Thermal correlation of the spin-½ transverse-field Ising ferromagnet on the hexagonal diamond lattice at T = 5

The infinite hexagonal diamond lattice has sites A, B, C and D in each cell (x,y,z). The bonds are A–B, A–B(−1,0,0), A–B(0,−1,0), A–D(0,0,−1), B–C, C–D, C–D(1,0,0), C–D(0,1,0) and their translates, where a bare letter means cell 0. Each site has Pauli matrices X, Y, Z, and H is the sum of −XᵢXⱼ over bonds and −3 Zᵢ over sites. Bound ⟨X₁X₂⟩, where spin 1 is on A and spin 2 is on B, in any equilibrium state at temperature T = 5 that has all of H's symmetries.

Bounds are rounded outwards (lower ones down, upper ones up), unless marked "about". Gaps come from the printed numbers.

In equilibrium no local operator a can lower the free energy, which gives the energy–entropy balance ⟨a†[H,a]⟩/T ≥ ⟨a†a⟩ ln(⟨a†a⟩/⟨aa†⟩). The right side is convex, and so at least its tangent (1 + t)⟨a†a⟩ − c⟨aa†⟩ whenever c ≥ eᵗ.

Number the nearby sites 3 = B(−1,0,0), 4 = B(0,−1,0), 5 = D(0,0,−1), 6 = A(1,0,0), 7 = A(0,1,0), 8 = C. Then [H, X₁] = −6iY₁ and [H, Z₁] = 2iY₁X₂ + 2iY₁X₃ + 2iY₁X₄ + 2iY₁X₅, and so on. Symmetry, with complex conjugation, reduces the averages needed below to m₁ = ⟨X₁X₂⟩, m₂ = ⟨Y₁Y₂⟩, m₃ = ⟨X₁X₅⟩, m₄ = ⟨Z₁X₂X₃⟩, m₅ = ⟨Z₁X₂X₅⟩, m₆ = ⟨Z₁⟩, m₇ = ⟨Z₁Z₂⟩, m₈ = ⟨X₂X₃⟩, m₉ = ⟨X₂X₅⟩, m₁₀ = ⟨X₁X₂Z₃⟩ and m₁₁ = ⟨X₁Z₂X₅⟩. Each inequality is scaled to whole numbers.

For a lower bound:
a = Z₂ − X₁X₂ − Y₁Y₂ + Z₁ has ⟨a†a⟩ = 4, ⟨aa†⟩ = 4 and ⟨a†[H,a]⟩ = 20m₁ − 4m₂ + 8m₃ + 16m₄ + 8m₅, and with t = 0, c = 1 gives 5m₁ − m₂ + 2m₃ + 4m₄ + 2m₅ ≥ 0.
a = Z₂ − X₁X₂ − Y₁Y₂ + Z₁Z₂ has ⟨a†a⟩ = 4 + 2m₁ + 2m₂ + 2m₆ − 2m₇, ⟨aa†⟩ = 4 + 2m₁ + 2m₂ + 2m₆ − 2m₇ and ⟨a†[H,a]⟩ = 22m₁ + 10m₃ + 8m₄ + 4m₅ + 16m₈ + 8m₉ + 8m₁₀ + 4m₁₁, and with t = 0, c = 1 gives 11m₁ + 5m₃ + 4m₄ + 2m₅ + 8m₈ + 4m₉ + 4m₁₀ + 2m₁₁ ≥ 0.
a = Z₂ − iX₁Y₂ + iY₁X₂ − Z₁ has ⟨a†a⟩ = 4 − 4m₁ − 4m₂ − 4m₇, ⟨aa†⟩ = 4 + 4m₁ + 4m₂ − 4m₇ and ⟨a†[H,a]⟩ = −8 + 24m₁ + 8m₂ + 8m₃ + 8m₇ − 16m₈ − 8m₉, and with t = 1/4, c = 9/7 gives −51 + 523m₁ + 411m₂ + 56m₃ + 51m₇ − 112m₈ − 56m₉ ≥ 0.
a = X₁X₂ + iX₁Y₂ + iY₁X₂ − Y₁Y₂ has ⟨a†a⟩ = 4 − 8m₆ + 4m₇, ⟨aa†⟩ = 4 + 8m₆ + 4m₇ and ⟨a†[H,a]⟩ = −48 + 20m₁ − 4m₂ + 8m₃ + 96m₆ − 48m₇ − 16m₁₀ − 8m₁₁, and with t = −2, c = 1/7 gives −44 + 35m₁ − 7m₂ + 14m₃ + 108m₆ − 44m₇ − 28m₁₀ − 14m₁₁ ≥ 0.
Stationarity, ⟨[H, X₁Y₂]⟩ = 0, gives 3m₁ − 3m₂ − 2m₄ − m₅ − m₆ = 0.
Added with weights 179, 55, 4, 5, 469, these make −424 + 5174m₁ + 23m₂ + 927m₃ − 2m₄ − m₅ + 71m₆ − 16m₇ − 8m₈ − 4m₉ + 80m₁₀ + 40m₁₁ ≥ 0. As no m exceeds 1 in size, m₁ ≥ −374/2587, about −0.145.

For an upper bound:
a = Z₂ + X₁X₂ + Z₁ has ⟨a†a⟩ = 3 + 2m₇, ⟨aa†⟩ = 3 + 2m₇ and ⟨a†[H,a]⟩ = 8m₂ + 4m₃ − 8m₄ − 4m₅ + 8m₆, and with t = 0, c = 1 gives 2m₂ + m₃ − 2m₄ − m₅ + 2m₆ ≥ 0.
a = Z₂ + iX₁Y₂ − iY₁X₂ − Z₁ has ⟨a†a⟩ = 4 + 4m₁ + 4m₂ − 4m₇, ⟨aa†⟩ = 4 − 4m₁ − 4m₂ − 4m₇ and ⟨a†[H,a]⟩ = 8 + 24m₁ + 8m₂ + 8m₃ − 8m₇ + 16m₈ + 8m₉, and with t = 3/2, c = 9/2 gives 12 − 29m₁ − 33m₂ + 2m₃ − 12m₇ + 4m₈ + 2m₉ ≥ 0.
a = −iY₂ − X₁Z₂ − iY₁ − Z₁X₂ has ⟨a†a⟩ = 4 + 4m₁ + 4m₂ − 4m₇, ⟨aa†⟩ = 4 − 4m₁ + 4m₂ + 4m₇ and ⟨a†[H,a]⟩ = 8 + 24m₁ + 8m₂ + 8m₃ − 8m₇ + 16m₈ + 8m₉, and with t = 3/2, c = 9/2 gives 12 − 29m₁ + 12m₂ + 2m₃ + 33m₇ + 4m₈ + 2m₉ ≥ 0.
a = X₂ − iY₂ − iY₁ − Z₁X₂ has ⟨a†a⟩ = 4 + 2m₁ + 2m₂ − 2m₇, ⟨aa†⟩ = 4 − 2m₁ + 2m₂ − 4m₆ + 2m₇ and ⟨a†[H,a]⟩ = 16 + 24m₁ + 10m₂ + 6m₃ − 4m₄ − 2m₅ + 10m₆ − 16m₇ + 8m₈ + 4m₉, and with t = 2, c = 15/2 gives 106 − 81m₁ + 55m₂ + 6m₃ − 4m₄ − 2m₅ − 140m₆ + 89m₇ + 8m₈ + 4m₉ ≥ 0.
Stationarity, ⟨[H, X₁Y₂]⟩ = 0, gives −3m₁ + 3m₂ + 2m₄ + m₅ + m₆ = 0.
Added with weights 92, 18, 1, 2, 96, these make 440 − 1001m₁ + 142m₃ − 5m₇ + 92m₈ + 46m₉ ≥ 0. As no m exceeds 1 in size, m₁ ≤ 725/1001, about 0.724.

Imposing this for every a on k connected sites, at 12 equally spaced t up to ±1.375, with stationarity and positive density matrices on k + 1 sites, is a semidefinite program. Gaps are relative to the last interval's midpoint, 0.227.
k | shapes of k sites | unknown averages | m₁ ≥ | m₁ ≤ | gap | time
1 | 1 | 7 | −0.285 | 0.965 | 551% | 0.05 s
2 | 2 | 25 | 0.047 | 0.450 | 178% | 0.2 s
3 | 2 | 220 | 0.091 | 0.362 | 119% | 2 s

At k = 3, the range is [−0.778, 0.778] without the balance inequalities, [0.084, 0.599] with only the negative t, [0.077, 0.363] with only the positive t, and [0.090, 0.378] with four t up to ±1.125. Leaving out stationarity gives [0.062, 0.406]. At other temperatures, with the t spaced to suit, it is [0.041, 0.060] at T = 20, [0.068, 0.147] at T = 10, [0.094, 0.531] at T = 5/2 and [0.103, 0.533] at T = 5/4.